Order of two Bloch levels at Γ in a simple cubic lattice with space group P4̄3m

A particle in the infinite continuum has H = −∇² + V, with

V = −0.3 C₁ − 2 C₂ − 1.5 C₃
C₁ = cos(x + y) + cos(x − y) + cyclic
C₂ = cos x cos y cos z
C₃ = sin x sin y sin z

Lengths are in units of a/2π and energies of (2πħ/a)²/2m, for a cube of side a. Reciprocal vectors G = (h, j, l) have integer entries, and |G|² = h² + j² + l².

At Bloch vector k = (0, 0, 0), sector A is even under (x, y, z) → (x, −z, −y), and odd under (x, z, y). Sector B is even under (x, −y, −z), and odd under (−y, −x, z). Bound their lowest levels, E_A and E_B, and Δ = E_B − E_A. “+ cyclic” adds the two images, under x → y → z → x, of all the terms before it in its sum.

Bounds are rounded outwards (lower ones down, upper ones up), and each term in a sum's upper bound is rounded up. Percentages, and bounds on Δ for this V, come from the printed numbers.

Term by term V ≥ −(0.3×6 + 2×1 + 1.5×1) = −5.3, and subdividing the cell proves V ≥ v = −3.81.

Sector A has symmetrized waves of kinetic energy 1, 2, 2, …, of which ten are needed.

function | kinetic energy t | mean square
f₁ = sin y − sin z | 1 | 1
f₂ = sin x sin y − sin x sin z | 2 | 1/2
f₃ = cos x sin(y − z) | 3 | 1/4
f₄ = cos x sin 2y − cos x sin 2z | 5 | 1/2
f₅ = sin(2y + z) − sin(y + 2z) | 5 | 1
f₆ = sin(2y − z) + sin(y − 2z) | 5 | 1
f₇ = sin x sin(2y + z) − sin x sin(y + 2z) | 6 | 1/2
f₈ = cos x sin(2y + z) − cos x sin(y + 2z) | 6 | 1/2
f₉ = sin x sin(2y − z) + sin x sin(y − 2z) | 6 | 1/2
f₁₀ = cos x sin(2y − z) + cos x sin(y − 2z) | 6 | 1/2

C₁f₁ = 2 f₃ + f₄ + (1/2) f₅ + (1/2) f₆
C₂f₁ = (1/4) f₈ + (1/4) f₁₀
C₃f₁ = −(1/2) f₂ − (1/4) f₇ + (1/4) f₉
Vf₁ = 0.75 f₂ − 0.6 f₃ − 0.3 f₄ − 0.15 f₅ − 0.15 f₆ + 0.375 f₇ − 0.5 f₈ − 0.375 f₉ − 0.5 f₁₀

So f₁ has energy θ = 1, and squared couplings (after normalization) w₂ = 0.75²/2 = 0.28125, w₃ = 0.6²/4 = 0.09, w₄ = 0.3²/2 = 0.045, w₅ = 0.15² = 0.0225, w₆ = 0.15² = 0.0225, w₇ = 0.375²/2 = 0.0703125, w₈ = 0.5²/2 = 0.125, w₉ = 0.375²/2 = 0.0703125 and w₁₀ = 0.5²/2 = 0.125. W = V − v is nonnegative with mean 3.81 in f₁, so Cauchy–Schwarz gives W ≥ |Wf₁⟩⟨Wf₁|/⟨f₁, Wf₁⟩ (Aronszajn). This rank-one term lifts the lowest level of −∇² + v from −2.81 to at least E, for any E between that and the next level, −1.81, at which Σ w/(t + v − E) ≤ 3.81²/(E + 2.81) − 3.81. At E = −1.84 the left side is 0.28125/0.03 + 0.09/1.03 + 0.09/3.03 + 0.390625/4.03 ≤ 9.375 + 0.088 + 0.030 + 0.097 = 9.590 and the right is at least 11.155, so E_A ≥ −1.84. V averages 0 in f₂, so f₁ + u f₂ has energy (1 + 0.75 u + u²)/(1 + 0.5 u²), and u = −0.61 gives E_A ≤ 0.78.

Sector B starts at t = 1, 2, 4, …, of which six are needed.

function | t | mean square
g₁ = cos x − cos y | 1 | 1
g₂ = cos x cos z − cos y cos z | 2 | 1/2
g₃ = cos 2x cos y − cos x cos 2y | 5 | 1/2
g₄ = cos 2x cos z − cos 2y cos z | 5 | 1/2
g₅ = cos 2x cos y cos z − cos x cos 2y cos z | 6 | 1/4
g₆ = sin 2x sin y sin z − sin x sin 2y sin z | 6 | 1/4

C₁g₁ = −g₁ + g₃ + g₄
C₂g₁ = −(1/2) g₂ + (1/2) g₅
C₃g₁ = (1/2) g₆
Vg₁ = 0.3 g₁ + g₂ − 0.3 g₃ − 0.3 g₄ − g₅ − 0.75 g₆

Here θ = 1 + 0.3 = 1.3, and w₂ = 1²/2 = 0.5, w₃ = 0.3²/2 = 0.045, w₄ = 0.3²/2 = 0.045, w₅ = 1²/4 = 0.25 and w₆ = 0.75²/4 = 0.140625. Now W has mean 4.11, and E = −1.85 lies between −2.81 and −1.81. The sum is 0.5/0.04 + 0.09/3.04 + 0.390625/4.04 ≤ 12.500 + 0.030 + 0.097 = 12.627, against 4.11²/0.96 − 4.11 ≥ 13.485, so E_B ≥ −1.85. V averages 0.3 in g₂, so g₁ + u g₂ has energy (1.3 + u + 1.15 u²)/(1 + 0.5 u²), and u = −0.73 gives E_B ≤ 0.94.

So far −2.63 ≤ Δ ≤ 2.78, which leaves the order open. Now let P project on a sector's n functions of least kinetic energy, listed above or not. Ritz's upper bound ignores the rest. Schur's lower bound keeps the couplings to them, but lowers V to −3.81 among them. Aronszajn's lowers W = V + 3.81 ≥ 0 to WP(PWP)⁻¹PW, and also bounds the second level, which Temple's inequality needs.

sector | n | Ritz (upper) | Schur | Aronszajn | Temple | (upper − best lower)/splitting | time
A | 1 | 1.00 | −1.92 | −1.84 | no bound | 1209% | 2 ms
A | 4 | 0.78 | −0.87 | −0.84 | no bound | 689% | 3 ms
A | 13 | 0.71 | 0.46 | 0.48 | 0.03 | 98% | 3 ms
A | 29 | 0.6275 | 0.6232 | 0.6235 | 0.5909 | 1.7% | 4 ms
A | 74 | 0.624652 | 0.624588 | 0.624590 | 0.623512 | 0.026% | 11 ms
A | 170 | 0.62460019 | 0.62460009 | 0.62460009 | 0.62459679 | 4.3×10⁻⁵% | 43 ms
B | 1 | 1.30 | −1.97 | −1.85 | no bound | 1340% | 2 ms
B | 3 | 0.94 | 0.61 | 0.63 | −4.57 | 132% | 2 ms
B | 8 | 0.866 | 0.853 | 0.854 | 0.829 | 5.1% | 2 ms
B | 20 | 0.85982 | 0.85951 | 0.85952 | 0.85785 | 0.13% | 3 ms
B | 46 | 0.8596027 | 0.8595984 | 0.8595984 | 0.8595526 | 0.0018% | 5 ms

Hence 0.23499821 ≤ Δ ≤ 0.23500261, and A is lower. The table's percentages take the splitting as 0.23500041. Among all the levels at this k (uncertified), E_A is shared by bands 3 to 5 and E_B is shared by bands 6 and 7.

First-order perturbation theory gives Δ = 0.3. Second order gives 1 − 0.28125/1 − 0.09/2 − 0.09/4 − 0.390625/5 ≈ 0.573 for A, which is provably too low, by about 22% of |Δ|. For B it gives 1.3 − 0.5/1 − 0.09/4 − 0.390625/5 ≈ 0.699, which is provably too low, by about 68% of |Δ|.

With λV in place of V, the two unrounded second-order sums predict Δ ≈ 0.3 λ − 0.17375 λ².

λ | predicted | certified Δ
−1 | −0.474 | [−0.456, −0.455]
0.25 | 0.0641 | [0.0656, 0.0657]
0.5 | 0.107 | [0.120, 0.121]
1 | 0.126 | [0.234, 0.236]
2 | −0.0950 | [0.672, 0.673]
4 | −1.58 | [2.88, 2.89]